The transverse-field Ising model on a 10-site fragment of the face-centred cubic lattice, at Γ = 1.5

With Pauli matrices on 10 sites, H = C − Γ Σ Xᵢ and C = Σ J ZᵢZⱼ over 18 bonds:
J = 2 on 1–6, 2–9
J = 1 on 1–2, 1–8, 2–8, 4–6, 6–8, 7–9, 8–9
J = −1 on 1–4, 1–5, 2–5, 2–7, 3–5, 4–5, 5–7, 5–8, 8–10
Bound the lowest energy E₀.

Bounds are rounded outwards (lower ones down, upper ones up), and the values g(b) are rounded down before they are summed. Errors come from the printed bounds.

C is least, −14, in 2 configurations, such as {6,9} down, which frustrates 1–2, 1–8, 2–8. So −14 − 10×1.5 = −29 ≤ E₀ ≤ −15, the energy with every X = 1. Give each site half of its bonds' energy, of size at most ½Σ|J|. Xᵢ anticommutes with that, so E₀ ≥ −2×√(1.5² + 0.5²) − 2×√(1.5² + 1.5²) − 2×√(1.5² + 2²) − 4×√(1.5² + 3²) ≥ −25.822. That ignores frustration. Sharing out only 0.65C, and bounding the rest by C's minimum, E₀ ≥ −0.35×14 − 2×√(1.5² + 0.325²) − 2×√(1.5² + 0.975²) − 2×√(1.5² + 1.3²) − 4×√(1.5² + 1.95²) ≥ −25.359.

No off-diagonal element is positive, so E₀ ≥ min Hψ/ψ over configurations, for any ψ > 0 (Barta). Take ψ = r^(C/2) with r = 0.78. If flipping site i raises C by 2bᵢ, then Hψ/ψ = Σ g(bᵢ) with g(b) = −b/2 − 1.5×0.78ᵇ, which is at least −3.338 at b = 6, −2.556 at 4, −2.212 at 3, −1.913 at 2, −1.67 at 1, −1.5 at 0, −1.424 at −1, −1.466 at −2, −1.661 at −3, −2.053 at −4, −3.661 at −6. The worst configuration at each value of C:
C | configurations | down spins of the worst | Hψ/ψ
−14 | 2 | {6,9} | g(6) + 2g(4) + 2g(3) + 3g(2) + 2g(1) ≥ −21.953
−12 | 10 | {1…5,7,8} | g(6) + 2g(4) + 2g(3) + 2g(2) + g(1) + g(0) + g(−1) ≥ −21.294
−10 | 26 | {6,8,9} | 3g(4) + 2g(3) + 2g(2) + g(1) + g(−1) + g(−2) ≥ −20.478
−8 | 46 | {2,5,6,7} | g(6) + g(4) + g(3) + 2g(2) + 2g(1) + g(0) + g(−1) + g(−2) ≥ −19.662
−6 | 66 | {6} | g(6) + g(4) + g(3) + g(2) + 3g(1) + g(0) + g(−2) + g(−4) ≥ −20.048
−4 | 104 | {1…8} | g(6) + g(4) + g(3) + g(2) + 2g(1) + g(−1) + 2g(−2) + g(−4) ≥ −19.768
−2 | 164 | {1,6,8,9} | g(6) + g(3) + 2g(2) + 2g(1) + g(−1) + g(−2) + 2g(−4) ≥ −19.712
0 | 190 | {1,2,3,4,7,8} | 2g(4) + 2g(1) + 2g(0) + 2g(−1) + g(−2) + g(−6) ≥ −19.427
2 | 158 | {3,5,6,7} | g(4) + 4g(1) + g(0) + 3g(−2) + g(−6) ≥ −18.795
4 | 114 | {5,6,7} | g(4) + 3g(1) + g(0) + g(−1) + 2g(−2) + g(−4) + g(−6) ≥ −19.136
6 | 74 | {5,6} | g(4) + 2g(1) + g(0) + 2g(−1) + g(−2) + 2g(−4) + g(−6) ≥ −19.477
8 | 34 | {3,4,5,7} | 4g(1) + g(0) + 2g(−2) + g(−4) + 2g(−6) ≥ −20.487
10 | 14 | {1,2,6,8,9} | 3g(1) + g(0) + g(−1) + 2g(−2) + 3g(−6) ≥ −21.849
12 | 12 | {1,2,3,6,8,9} | 2g(1) + 2g(−1) + 3g(−2) + 3g(−6) ≥ −21.569
14 | 8 | {1,2,3,4,6,8,9} | g(1) + 3g(−1) + g(−2) + 3g(−4) + 2g(−6) ≥ −20.889
16 | 2 | {1,2,3,4,6,7,8,9} | 4g(−1) + 4g(−4) + 2g(−6) ≥ −21.23
So Barta's bound is E₀ ≥ −21.953.

The eigenvector certifies −19.31069 ≤ E₀ ≤ −19.31068. It has mean X ≈ 0.70, and weight ≈ 0.17 on the 2 minima of C. Optimized Barta and Rayleigh bounds, with sizes counted after symmetry, and errors from that upper end relative to the 4.31068 that it gains below −15:
  log ψ ∝ C (1 parameter): −21.937 (61%) and −19.070 (5.6%)
  a weight per bond (11 parameters): −20.374 (25%) and −19.191 (2.8%)
  + ZᵢZⱼ at distance 2 (23 parameters): −19.738 (9.9%) and −19.285 (0.60%)
  + all ZᵢZⱼ (27 parameters): −19.672 (8.4%) and −19.290 (0.48%)
  + any function of each bᵢ (41 parameters, 0.2 s): −19.459 (3.4%) and −19.3060 (0.11%)
Minimizing ⟨H⟩ subject only to ⟨O†O⟩ ≥ 0 needs no enumeration. It gives −19.886 (13%; 88 moments) with O spanned by 1 and single Paulis, −19.881 (13%; 206 moments) with bond ZZ too and −19.334 (0.54%; 1258 moments, 0.9 s) with all bond strings.

The two simple lower bounds at other fields, each retuned, with wC shared out among the sites and the rest bounded by C's minimum:
Γ | w | anticommutation ≥ | r | Barta ≥ | E₀ ≤
0.25 | 0.1 | −15.90 | 0.57 | −14.69 | −14.15
1 | 0.45 | −21.58 | 0.728 | −18.53 | −16.36
3 | 1 | −36.98 | 0.8622 | −34.26 | −32.05
10 | 1 | −102.41 | 0.9523 | −101.46 | −100.59